How much charge puts NeLi¹²⁺'s 1sσ level at −78.125?

An electron in ℝ³ has H = −½Δ − λ(10/r_A + 3/r_B) in atomic units, with A and B fixed 0.08 apart. 1sσ is the lowest level with axial angular momentum 0. We enclose the coupling λ at which its energy is −78.125.

Bounds are rounded outwards (lower ones down, upper ones up), and the denominator ⟨P·WP⟩ is rounded down. Gaps come from the printed bounds.

Put ξ = (r_A+r_B)/0.08, η = (r_B−r_A)/0.08 and ψ = e^(−0.5ξ)P(ξ,η). Times 2r_Ar_B, the equation becomes LP = λWP, with W = 1.04ξ + 0.56η ≥ 0.48 and
LP = −(ξ²−1)(P_ξξ − P_ξ) − 2ξ(P_ξ − 0.5P) − (1−η²)(P_ηη − 0.25P) + 2ηP_η.
L is symmetric for the weight e^(−ξ), under which ξ and η are independent, with ⟨ξ⟩ = 2, ⟨ξ²⟩ = 5, ⟨ξ³⟩ = 16, ⟨ξ⁴⟩ = 65, ⟨η²⟩ = 1/3, ⟨η⁴⟩ = 1/5, ⟨η⁶⟩ = 1/7 and ⟨η⁸⟩ = 1/9.

λ is the lowest eigenvalue of this problem, and Temple's bound needs a floor ρ under the second. The values of 1/λ are the eigenvalues of the attraction relative to −½Δ + 78.125. For one charge Z they are (2/25)Z times 1 (once), 1/2, 1/3, …, from hydrogen's levels at m = 0. By Weyl's inequality, the sum's second is at most A's second plus B's first. So 1/λ₂ ≤ (4/5)(1/2) + (6/25)(1), and ρ = 25/16 will do. Adding the two top ones already gives λ ≥ 25/26.

L acts as
L(1) = 0.25 + ξ − 0.25η²,
L(η) = 2.25η + ξη − 0.25η³,
L(η²) = −2 + 6.25η² + ξη² − 0.25η⁴,
L(ξ) = −1 − 1.75ξ + 2ξ² − 0.25ξη²,
so P = 55 + ξ + 16η + 4η² has LP = 4.75 + 53.25ξ + 36η + 2ξ² + 16ξη + 11.25η² + 3.75ξη² − 4η³ − η⁴ and WP = 57.2ξ + 30.8η + 1.04ξ² + 17.2ξη + 8.96η² + 4.16ξη² + 2.24η³.
Then ⟨P·LP⟩/⟨P·WP⟩ ≈ 7848.562/7738.538, the mean, is between 1.01421 and 1.01422, so λ ≤ 1.01422. The residual f = LP − 1.01WP is
4.75 − 4.522ξ + 4.892η + 0.9496ξ² − 1.372ξη + 2.2004η² − 0.4516ξη² − 6.2624η³ − η⁴.
Averaged over η, f² is about 29.407 − 50.520ξ + 32.513ξ² − 8.8741ξ³ + 0.90174ξ⁴, and its exact coefficients give ⟨f²⟩ ≤ 7.56. The variance is at most ⟨f²/W⟩/⟨P·WP⟩, and W ≥ 0.48 puts that under 7.56/(0.48×7738.538) ≤ 0.00204. Temple's bound, mean − variance/(ρ − mean), is λ ≥ 1.01421 − 0.00204/(25/16 − 1.01422) ≥ 1.0104.

Goerisch's device recovers what W ≥ 0.48 wastes: for any polynomial w, ⟨f²/W⟩ ≤ 2⟨fw⟩ − ⟨Ww²⟩ + ⟨(f−Ww)²⟩/0.48. From 15.8 at w = 0, the best w of degrees (0,1) in ξ and η gives 11.0 (λ ≥ 1.01161), (1,2) gives 6.18 (λ ≥ 1.01275), (1,4) gives 4.94 (λ ≥ 1.01304), (2,6) gives 3.17 (λ ≥ 1.01346) and (4,8) gives 2.43 (λ ≥ 1.01363).

At w = 0, dropping any term but the 55 from 55 + ξ + 16η + 4η² leaves [0.81, 1.05] without 16η, [0.987, 1.016] without 4η² and [1.0092, 1.0145] without ξ.

Lehmann's method maximizes Temple's bound over all P of given degrees in ξ and η, still with ρ = 25/16. The small w has the same degrees as P, and the large w, which the gap refers to, one more in ξ and two more in η. Each row raises whichever degree turns out to help more.
degrees | λ ≥ (small w) | λ ≥ (large w) | λ ≤ | gap/λ | time
(0,0) | 0.815 | 0.959 | 1.042 | 8.2% | 2 ms
(0,1) | 0.9888 | 1.0059 | 1.0156 | 0.96% | 3 ms
(0,2) | 1.0099 | 1.0125 | 1.0145 | 0.20% | 4 ms
(1,2) | 1.01296 | 1.01361 | 1.01411 | 0.049% | 10 ms
(2,2) | 1.01350 | 1.01384 | 1.01408 | 0.024% | 60 ms
(2,3) | 1.01386 | 1.01396 | 1.01407 | 0.011% | 40 ms
(3,3) | 1.013997 | 1.014029 | 1.014064 | 0.0035% | 0.1 s
(4,3) | 1.014037 | 1.014049 | 1.014063 | 0.0014% | 0.2 s
(5,3) | 1.0140503 | 1.0140565 | 1.0140622 | 0.00056% | 0.2 s

By scaling, charges 10 and 3 at the distance 0.08λ have the energy (−78.125)/λ². By the virial theorem, distance times energy falls as they part, so NeLi¹²⁺ at 0.08 has 1sσ above (−78.125)/1.014056 ≥ −77.05.